A strict-correlation bound on the ground state of four electrons hopping on 10 sites of a triangular lattice

A finite lattice model has four spin-½ electrons, at most two per site. Along two unit vectors at 60°, the sites are A (3,0), B (1,1), C (2,1), D (0,2), E (1,2), F (2,2), G (0,3), H (1,3), J (2,3), K (0,4):

      A
   B C
  D E F
   G H J
    K

The Coulomb pair energy 36/r is rounded to w = 36, 21, 18, 14, 12, 10 at squared distances r² = 1, 3, 4, 7, 9, 13. A pair on one site has w = 50. An attraction −w to each of C and D (−50 on the site itself) gives the rounded site energies v = A −50, B −72, C −71, D −71, E −72, F −54, G −54, H −42, J −32, K −32. With n_i counting the particles on site i, the Hamiltonian is Ĥ = T + Σ v_i n_i + W, where W is the total repulsion and T hops with amplitude −t = −2 along the bonds AC, BC, BD, BE, CE, CF, DE, DG, EF, EG, EH, FH, FJ, GH, GK, HJ, HK. E₀ is its lowest eigenvalue.

Bounds are rounded outwards (lower ones down, upper ones up). Gaps come from the printed numbers.

The pair energies are
   A  B  C  D  E  F  G  H  J  K
A 50 21 36 14 18 21 12 14 14 10
B    50 36 36 36 21 21 18 14 14
C       50 21 36 36 18 21 18 14
D          50 36 18 36 21 14 18
E             50 36 36 36 21 21
F                50 21 36 36 18
G                   50 36 18 36
H                      50 36 36
J                         50 21
K                            50

Upper bounds. Without hopping, the best configuration (list of occupied sites) is ABDF, with repulsion 21 + 14 + 21 + 36 + 21 + 18 = 131 and site energy −247, so E₀ ≤ −116. A trial vector from diagonalizing 2025 states of least |S_z| gives E₀ ≤ −122.95, with ⟨n⟩ = A 0.96, B 0.74, C 0.10, D 0.99, E 0.13, F 0.61, G 0.14, H 0.13, J 0.18, K 0.03 (rounding makes them total 4.01). Gaps are relative to the 6.95 that hopping gains.

Lower bounds. For any potential u, Ĥ = (T + Σ (v_i + u_i) n_i) + (W − Σ u_i n_i). The first part describes free fermions, and is at least the sum of its lowest filled levels, which are rounded down here. The second is classical, and is at least its minimum over the 615 configurations.
1. Take u = 0. The filled levels sum to −2·77.22 − 2·71.33 = −297.10. The classical minimum is 91, at ADJK. So E₀ ≥ −206.10 (gap 1196%).
2. Take u = −v, which leaves bare hopping. The filled levels sum to −2·7.90 − 2·3.64 = −23.08. The classical minimum is 131 − 247 = −116, at ABDF. So E₀ ≥ −139.08 (gap 232%).
3. Take the mean field of the trial occupations, Σ_{j≠i} w_ij ⟨n_j⟩ + 25⟨n_i⟩, rounded and shifted: u = (11, 37, 53, 26, 56, 25, 27, 25, 9, 0). The filled levels sum to −2·45.84 − 2·39.21 = −170.10. The classical minimum is 155 − 157 = −2, at CCDH (tied with CCGJ). So E₀ ≥ −172.10 (gap 707%).
4. Maximize over u, which is Kohn–Sham theory with the strictly correlated functional, and round: u = (15.5, 38.5, 41.5, 38, 46.5, 22, 24, 15, 0, 0). The filled levels sum to −2·38.10 − 2·35.23 = −146.66. The classical minimum is 131 − 114 = 17, at ABDF (tied with ABDH, ABFG, ACDH, ADEJ, ADEK and CCDK). So E₀ ≥ −129.66 (gap 97%).

Before u is rounded, mixtures of the free ground states and of the classical minima share one density, A 0.91, B 0.56, C 0.30, D 0.75, E 0.23, F 0.52, G 0.25, H 0.15, J 0.23, K 0.09 (uncertified; rounding makes them total 3.99). The gap of 6.71 has two sources: the trial vector lies 3.55 above step 4's sum of levels and 3.16 above its classical minimum. Eight of the vector's likeliest configurations are
configuration | repulsion W | Σu | W − Σu above its minimum | probability
ABDF | 21 + 14 + 21 + 36 + 21 + 18 = 131 | 114 | 0 | 0.350
ABDJ | 21 + 14 + 14 + 36 + 14 + 14 = 113 | 92 | 4 | 0.089
ABDH | 21 + 14 + 14 + 36 + 18 + 21 = 124 | 107 | 0 | 0.089
ADDF | 14 + 14 + 21 + 50 + 18 + 18 = 135 | 113.5 | 4.5 | 0.084
ABFG | 21 + 21 + 12 + 21 + 21 + 21 = 117 | 100 | 0 | 0.066
ADEF | 14 + 18 + 21 + 36 + 18 + 36 = 143 | 122 | 4 | 0.035
ADFG | 14 + 21 + 12 + 18 + 36 + 21 = 122 | 99.5 | 5.5 | 0.022
ADEJ | 14 + 18 + 14 + 36 + 14 + 21 = 117 | 100 | 0 | 0.021

Changing the hopping, with u optimized anew and each gap relative to that hopping's gain:
t | E₀ ≥, with u = 0 | E₀ ≥, best u | E₀ ≤ | gap
1 | −199.9 | −121.10 | −117.82 | 180%
2 | −206.1 | −129.66 | −122.95 | 97%
8 | −254.1 | −190.36 | −175.25 | 26%
20 | −375.2 | −320.83 | −301.91 | 10%
80 | −1060.5 | −1006.41 | −986.75 | 2.3%